Slowest relaxation of a stirred mixture of 2 species

N particles react by
2A ⇌ A + B, k = 1 forward, 1 back
A + B ⇌ 2B, k = 2 forward, 2 back
at rates k·nn′/N, or k·n(n − 1)/N for like reactants. Bound the master equation's least nonzero decay rate Δ, over all compositions, as N → ∞.

All bounds are rounded outwards (lower ones down, upper ones up). The percentage width comes from the printed bounds.

Write dp/dt = −Hp/N. Detailed balance holds at A:B = 1:1, so H is similar to a sum of positive terms hᵢⱼ, one for each pair of particles. Two particles: H = [[2,−1,0], [−2,3,−4], [0,−2,4]] on AA,AB,BB. So a pair term has norm at most 6.562.

Upper bounds. The fractions obey a′ = −a² − ab + 2b², b′ = a² + ab − 2b². Near an equilibrium, linear observables are eigenfunctions up to an error of order 1/√N, so each nonzero eigenvalue x of the linearized dynamics is at least Δ. Its matrix is minus the Jacobian. For example, by composition A:B,
1:1 has [[3,−3], [−3,3]]/2, x(x − 3) = 0, so Δ ≤ 3.

Lower bounds. H² sums products of pair terms that coincide (≥ 0), share one particle (T) or are disjoint (R ≥ 0). If T + tR ≥ κH for n particles and some fixed t, averaging over the n-subsets of N particles gives T + tR(n − 3)/(N − 3) ≥ κH(N − 2)/(n − 2). For large N the left side is at most H², so Δ ≥ κ/(n − 2). For n = 3, κ is the least generalized eigenvalue away from the zero mode. On the class of connected states on which H acts:
AAA,AAB,ABB,BBB: H = [[6,−2,0,0], [−6,8,−6,0], [0,−6,10,−12], [0,0,−4,12]], T = [[30,−18,8,0], [−54,68,−70,60], [24,−70,122,−180], [0,20,−60,120]], 3κ³ − 66κ² + 399κ − 640 = 0, κ = 2.566
So Δ ≥ 2.56.
For n = 4, t = 1, κ is the least generalized eigenvalue away from the zero mode. On the class of connected states on which H acts:
AAAA,AAAB,AABB,ABBB,BBBB: H = [[12,−3,0,0,0], [−12,15,−8,0,0], [0,−12,18,−15,0], [0,0,−10,21,−24], [0,0,0,−6,24]], T + R = [[144,−66,20,0,0], [−264,282,−216,108,0], [120,−324,464,−486,336], [0,108,−324,606,−912], [0,0,56,−228,576]], 10κ⁴ − 711κ³ + 16872κ² − 154668κ + 444496 = 0, κ = 5.325
So Δ ≥ 2.66.

Lower bounds on Δ as n grows. Knabe's version uses only the n-particle gap ε and the pair term's norm, and the other columns are κ/(n − 2):
n | largest matrix | gap ε of H ≥ | Knabe (ε − 6.562)/(n − 2) | t = 0 | t = 1 | t = 100 | seconds
3 | 4 | 5.304 | none | 2.56 | 2.56 | 2.56 | 0.01
4 | 5 | 8.28 | 0.859 | 2.56 | 2.66 | 2.986 | 0.01
5 | 6 | 11.28 | 1.57 | 2.56 | 2.72 | 2.9931 | 0.01
7 | 8 | 17.29 | 2.1456 | 2.57 | 2.80 | 2.9966 | 0.01
10 | 11 | 26.3 | 2.46 | 2.57 | 2.86 | 2.9980 | 0.01
15 | 16 | 41.31 | 2.67 | 2.57 | 2.908 | 2.9988 | 0.02
25 | 26 | 71.32 | 2.81 | 2.57 | 2.945 | 2.99939 | 0.02

So 2.99939 ≤ Δ ≤ 3, a width of 0.020% of the upper bound. A worst state (uncertified) at n = 25, t = 100 has mean composition 50:50%, against 50:50% for the best equilibrium above.